The one-dimensional soft-Coulomb model of H₄²⁺

Two electrons on a continuous line repel by w(r) = 1/√(r² + 1), in atomic units. Fixed nuclei of charges 1, 1, 1 and 1 at x = −4.25, −1.25, 2.75 and 4.25 attract each with v(x) = −1/√((x + 4.25)² + 1) − 1/√((x + 1.25)² + 1) − 1/√((x − 2.75)² + 1) − 1/√((x − 4.25)² + 1). E is the lowest singlet. Nuclear repulsion is not included.

Bounds, including those on v, orbital energies and Onsager's cost, are rounded outwards (lower ones down, upper ones up). Gaps come from the printed numbers.

Cutting the line at ±11 with Neumann conditions can only lower E, and v ≥ −0.414 outside. With one or two electrons out there, their repulsion dropped and the rest bounded as below, the energy is at least −1.694 − 0.414 = −2.108 or −2 × 0.414 = −0.828. So a lower bound for |x| < 11 holds on the whole line, up to −2.108.

At the nuclei, v(−4.25) = −1 − 1/√10 − 1/√50 − 1/√73.25 = −1.574, v(−1.25) = −1/√10 − 1 − 1/√17 − 1/√31.25 = −1.738, v(2.75) = −1/√50 − 1/√17 − 1 − 1/√3.25 = −1.939 and v(4.25) = −1/√73.25 − 1/√31.25 − 1/√3.25 − 1 = −1.850. Inside the cuts, orbitals 1 to 4 have energies of at least −1.694, −1.479, −1.258, −1.117. Dropping w gives E ≥ −2 × 1.694 = −3.388.

Onsager: w is positive definite, so the two electrons with countercharges 0.3, 0.5, 0.6 and 0.4 at −4.25, −1.25, 2.75 and 4.25 have energy ≥ 0, self-terms included. In place of their repulsion, v becomes −0.7/√((x + 4.25)² + 1) − 0.5/√((x + 1.25)² + 1) − 0.4/√((x − 2.75)² + 1) − 0.6/√((x − 4.25)² + 1), at a cost of ½(2 + 0.3² + 0.5² + 0.6² + 0.4²)w(0) + 0.24w(1.5) + 0.15w(3) + 0.3w(4) + 0.2w(5.5) + 0.18w(7) + 0.12w(8.5) ≤ 1.759. The new levels inside the cuts give E ≥ −2 × 0.837 − 1.759 = −3.433, worse than dropping w.

A preliminary trial state gives E ≤ −2.97. Bazley's inequality w ≥ P[P(w + c)⁻¹P]⁻¹P − c holds for any projection P and shift c > 0. If P keeps the orbital products with energy under the cutoff −2.97 + c, all others stay at or above −2.97, and a finite matrix gives the bound. For the orbitals (1,1) alone, ⟨w⟩ ≈ 0.689 would become 1/1.3084 − 0.15 ≈ 0.614 at c = 0.15. The cutoff −2.82 keeps (1,1), (1,2), (1,3) and (2,2), where 1/(w + 0.15) ≈ [[1.308, −0.233, −0.042, −0.069], [−0.233, 2.654, −0.546, 0.298], [−0.042, −0.546, 2.403, −0.067], [−0.069, 0.298, −0.067, 1.579]]. From unrounded entries and orbital energies, H becomes [[−2.759, 0.072, 0.031, 0.022], [0.072, −2.913, 0.092, −0.070], [0.031, 0.092, −2.663, 0.003], [0.022, −0.070, 0.003, −2.460]], which gives −2.972. The final trial state's main configurations in the first eight orbitals have these uncertified weights.
orbitals | energy | in that matrix's lowest state | in the final trial state
(1,2) | −1.694 − 1.479 = −3.173 | 0.8359 | 0.8354
(1,1) | −2 × 1.694 = −3.388 | 0.0839 | 0.0793
(1,3) | −1.694 − 1.258 = −2.952 | 0.0609 | 0.0617
(2,2) | −2 × 1.479 = −2.958 | 0.0193 | 0.0184
(2,3) | −1.479 − 1.258 = −2.737 | left out | 0.0037
(2,4) | −1.479 − 1.117 = −2.596 | left out | 0.0012
all others | – | under 0.0005 | 0.0003

Rayleigh–Ritz with walls at ±11 gives upper bounds, and gaps are relative to w's effect, 0.418.
c | cutoff | Neumann states | lower | upper | gap
0.15 | −2.82 | 4 | −2.9713 | −2.9665 | 1.1%
0.7 | −2.27 | 12 | −2.970274 | −2.970189 | 0.020%
1.5 | −1.47 | 36 | −2.970252 | −2.970236 | 0.0038%
So −2.970252 ≤ E ≤ −2.970236. The trial state has ⟨w⟩ ≈ 0.199 and largest natural occupations 1.240, 0.757, 0.003, under 0.001, with 0.35, 0.63, 0.56 and 0.46 electrons nearest to x = −4.25, −1.25, 2.75 and 4.25.

Moving the four nuclei gives:
spacings | nuclear repulsion | that plus E
2, 3, 0.5 | 2.3076 | [−1.19226, −1.19225]
2.5, 3.5, 1 | 1.8760 | [−1.33767, −1.33765]
3, 4, 1.5 | 1.5506116 | [−1.419641, −1.419624]
3.5, 4.5, 2 | 1.3145 | [−1.44377, −1.44375]
4.5, 5.5, 3 | 1.0051 | [−1.41419, −1.41418]
So along this path the total has a local minimum between (3, 4, 1.5) and (4.5, 5.5, 3).